A sum of squares for the XY model in a field on a triangle

Each site has a spin ½ with Pauli matrices X, Y, Z, and a string is a product of these. Enclose the lowest eigenvalue E₀ of
  (a) H = X₁X₂ + X₁X₃ + X₂X₃ + 2Y₁Y₂ + 2Y₁Y₃ + 2Y₂Y₃ − 2Z₁ − 2Z₂ − 2Z₃
  (b) H = X₁X₂ + X₁X₃ + X₂X₃ + Y₁Y₂ + Y₁Y₃ + Y₂Y₃ − 2X₁ − 2X₂ − 2X₃
  (c) H = 2X₁X₂ + 2X₁X₃ + 2X₂X₃ + 3Y₁Y₂ + 3Y₁Y₃ + 3Y₂Y₃ − 5Z₁ − 5Z₂ − 5Z₃

Bounds are rounded outwards (lower ones down, upper ones up). Percentages come from the rounded numbers as printed.

(a) Giving each term its own lowest eigenvalue, E₀ ≥ −15. The aim is to write the energy as a constant plus squares A†A, whose means cannot be negative. H is unchanged by the site permutations (1 2 3) and (1 2). Average the ground state over the group that these generate, and write ≃ between operators that then have equal means. Then H ≃ 3X₁X₂ + 6Y₁Y₂ − 6Z₁. In A†A, two strings with real coefficients leave a cross term only if they commute, and a relative factor i reverses that. Take
  A₁ = 3 + 6X₁X₂ + 2X₁X₃ − 4Z₁ + 7iX₁Y₂ + 4iX₁Y₃
    A₁†A₁ = 130 + 36X₁X₂ + 12X₁X₃ − 24Z₁ + 24X₂X₃ − 84Z₂ − 16Z₃ + 56Y₁Y₂ + 32Y₁Y₃ + 56Y₂Y₃ ≃ 130 + 72X₁X₂ − 124Z₁ + 144Y₁Y₂
Let W = A₁†A₁, and compare it with the energy term by term:
operator | coefficient in W | in 24H
X₁X₂ | 72 | 72
Y₁Y₂ | 144 | 144
Z₁ | −124 | −144
1 | 130 | 0
So 24H ≃ W − 130 − 20Z₁. As ⟨W⟩ ≥ 0 and no string's mean exceeds 1 in size, E₀ ≥ (−130 − 20)/24 = −25/4 = −6.25.

For an upper bound, take these blocks side by side (unnormalized, with Z = 1 on ↑):
  7|↑↑⟩ + |↓↓⟩ on sites 1 and 3, with ⟨X₁⟩ = ⟨Y₁⟩ = ⟨X₃⟩ = ⟨Y₃⟩ = 0, ⟨Z₁⟩ = ⟨Z₃⟩ = 24/25, ⟨X₁X₃⟩ = 7/25, ⟨Y₁Y₃⟩ = −7/25
  |↑⟩ on site 2, with ⟨X₂⟩ = ⟨Y₂⟩ = 0, ⟨Z₂⟩ = 1
A term's mean is the product of its parts' means in the blocks. This gives ⟨H⟩ = 7/25 + 2·(−7/25) − 2·(24/25) − 2 − 2·(24/25) = −6.12.

Hence −6.25 ≤ E₀ ≤ −6.12, a gap of 2.1% of the trial energy's depth below the spectrum's mean (at 0). Numerically (uncertified) E₀ ≈ −6.2111, so the upper bound has 70% of the slack.

(b) Term by term, E₀ ≥ −12. Average as before. Then H ≃ 3X₁X₂ + 3Y₁Y₂ − 6X₁. Take
  A₁ = X₂X₃ + Y₂Y₃ + iY₁Z₂ + iY₁Z₃ + 2iY₂Z₃ + 2iZ₂Y₃ − 2Z₂Z₃
    A₁†A₁ = 16 + 4Y₂Y₃ − 12X₃ − 12X₂ + 12X₂X₃ + 4Y₁Y₃ + 4Y₁Y₂ ≃ 16 + 12Y₁Y₂ − 24X₁ + 12X₁X₂
Let W = A₁†A₁:
operator | in W | in 4H
X₁X₂ | 12 | 12
Y₁Y₂ | 12 | 12
X₁ | −24 | −24
1 | 16 | 0
So 4H ≃ W − 16. As ⟨W⟩ ≥ 0, E₀ ≥ −4.

For an upper bound, take the state with X₁X₂ = Y₁Y₂ = −1, X₃ = 1. Only products of the fixed strings have nonzero means, so ⟨X₁X₃⟩ = ⟨X₂X₃⟩ = ⟨Y₁Y₃⟩ = ⟨Y₂Y₃⟩ = ⟨X₁⟩ = ⟨X₂⟩ = 0. This gives ⟨H⟩ = −1 − 1 − 2 = −4. The bounds meet, so E₀ = −4.

(c) Term by term, E₀ ≥ −30. Average as before. Then H ≃ 6X₁X₂ + 9Y₁Y₂ − 15Z₁. Take
  A₁ = Y₂Y₃ − 10iY₁X₃ − 10iY₂X₃ + 9iY₁Z₂X₃ + 8iZ₁Y₂X₃ + iX₁Y₂Z₃
    A₁†A₁ = 347 − 20Y₁Y₂Z₃ − 20Z₃ + 16Z₁Z₃ − 2X₁X₃ + 200Y₁Y₂ − 180Z₂ + 20Z₁Y₂Y₃ − 160Z₁ + 144X₁X₂ + 16Y₁Y₃ ≃ 347 − 360Z₁ + 16Z₁Z₂ + 142X₁X₂ + 216Y₁Y₂
Let W = A₁†A₁:
operator | in W | in 24H
X₁X₂ | 142 | 144
Y₁Y₂ | 216 | 216
Z₁ | −360 | −360
Z₁Z₂ | 16 | 0
1 | 347 | 0
So 24H ≃ W − 347 + 2X₁X₂ − 16Z₁Z₂. Thus E₀ ≥ (−347 − 2 − 16)/24 = −365/24 ≥ −15.2084.

For an upper bound, take the state with Z₁ = Z₂ = Z₃ = 1. Then ⟨X₁X₂⟩ = ⟨X₁X₃⟩ = ⟨X₂X₃⟩ = ⟨Y₁Y₂⟩ = ⟨Y₁Y₃⟩ = ⟨Y₂Y₃⟩ = 0. This gives ⟨H⟩ = −5 − 5 − 5 = −15.

Hence −15.2084 ≤ E₀ ≤ −15, a gap of 1.4% of the trial energy's depth below the spectrum's mean (at 0). Numerically E₀ ≈ −15.0997, so the lower bound has 52% of the slack.